A relativistic kinetic energy with a quadratic-plus-quartic potential in three dimensions

(a) A particle in three dimensions has H = √(p² + M²) + V with M = 1 and V = r⁴/4 + r²/2 (ħ = c = 1). Enclose its lowest energy E₀ with angular momentum ℓ = 1.
(b) As in (a), with V = 9r⁴ + r²/2.

Bounds are rounded outwards (lower ones down, upper ones up), and Kato's constant is rounded down. Gaps and percentages come from the rounded numbers as printed.

(a) Writing ψ = rYf(r), with Y a spherical harmonic, makes f a radial function in 5 dimensions, on which |p| acts as it does there. As e^(−t|p|) preserves positivity, Barta's |p| ≥ (|p|φ)/φ holds for φ > 0. On the Poisson kernel b(b² + r²)^(−3), and on its integral over b, |p| acts as −∂/∂b. By Cauchy–Schwarz, √(p² + M²) ≥ k|p| + M√(1 − k²) for 0 ≤ k ≤ 1.

Kato's inequality has the constant π/2 > 25/16 here, so |p| ≥ (25/16)/r. With k = 4/5 and U = V + (4/5)((25/16)/r),
  r(U − 15/8) = r⁵/4 + r³/2 − 15r/8 + 5/4 = r(r − 1)²(r²/4 + r/2 + 5/4) + 2(r − 25/32)² + 15/512 ≥ 0
so E₀ ≥ 15/8 + 3/5 = 99/40 > 2.47.

φ = (1 + r²)^(−2) gives |p| ≥ 4/(1 + r²). With k = 12/13 and U = V + (12/13)(4/(1 + r²)),
  (r² + 1)(U − 31/12) = r⁶/4 + 3r⁴/4 − 25r²/12 + 173/156 = (r² − 1)²(r²/4 + 47/48) + (13/48)(r² − 9/13)² ≥ 0
so E₀ ≥ 31/12 + 5/13 = 463/156 > 2.96.

φ = (16/9 + r²)^(−3) gives |p| ≥ (20/3 − 3r²/4)/(16/9 + r²). With k = 12/13 and U = V + (12/13)((20/3 − 3r²/4)/(16/9 + r²)),
  (9r² + 16)(U − 27/10) = 9r⁶/4 + 17r⁴/2 − 2929r²/130 + 792/65 = (r² − 1)²(9r²/4 + 12) + (r² − 2/5)² + r²/52 + 8/325 ≥ 0
so E₀ ≥ 27/10 + 5/13 = 401/130 > 3.08.

Upper bound. The state f = e^(−a²r²/2) has ⟨H⟩ ≤ √(5a²/2 + 1) + 35/(16a⁴) + 5/(4a²), by concavity of the root. That is least near a = 1.59, and a = 3/2 gives E₀ ≤ √106/4 + 35/81 + 5/9 = 80/81 + √106/4 < 3.57.

So 3.08 ≤ E₀ ≤ 3.57, a gap of 20% of the height above M + min V (2.45). Numerically (uncertified) E₀ ≈ 3.446. On the same scale the lower bounds 2.47, 2.96 and 3.08 miss it by 40%, 20% and 15%, and the upper by 5.1%.

(b) Kato's inequality has the constant π/2 > 25/16 here, so |p| ≥ (25/16)/r. With k = 24/25 and U = V + (24/25)((25/16)/r),
  r(U − 29/8) = 9r⁵ + r³/2 − 29r/8 + 3/2 = r(r − 1/2)²(9r² + 9r + 29/4) + 5(r − 87/160)² + 111/5120 ≥ 0
so E₀ ≥ 29/8 + 7/25 = 781/200 > 3.90.

φ = (1/4 + r²)^(−2) gives |p| ≥ 2/(1/4 + r²). With k = 24/25 and U = V + (24/25)(2/(1/4 + r²)),
  (4r² + 1)(U − 35/8) = 36r⁶ + 11r⁴ − 17r² + 661/200 = 36r²(r² − 1/3)² + 35(r² − 3/10)² + 31/200 ≥ 0
so E₀ ≥ 35/8 + 7/25 = 931/200 > 4.65.

φ = (4/9 + r²)^(−3) gives |p| ≥ (10/3 − 3r²/2)/(4/9 + r²). With k = 24/25 and U = V + (24/25)((10/3 − 3r²/2)/(4/9 + r²)),
  (9r² + 4)(U − 37/8) = 81r⁶ + 81r⁴/2 − 10517r²/200 + 103/10 = (r² − 1/3)²(81r² + 927/10) + 9r⁴/5 + 43r²/200 ≥ 0
so E₀ ≥ 37/8 + 7/25 = 981/200 > 4.90.

Upper bound. The state f = e^(−a²r²/2) has ⟨H⟩ ≤ √(5a²/2 + 1) + 315/(4a⁴) + 5/(4a²), by concavity of the root. That is least near a = 2.93, and a = 3 gives E₀ ≤ √94/2 + 35/36 + 5/36 = 10/9 + √94/2 < 5.96.

So 4.90 ≤ E₀ ≤ 5.96, a gap of 22% of the height above M + min V (4.74). Numerically (uncertified) E₀ ≈ 5.735. On the same scale the lower bounds 3.90, 4.65 and 4.90 miss it by 39%, 23% and 18%, and the upper by 4.7%.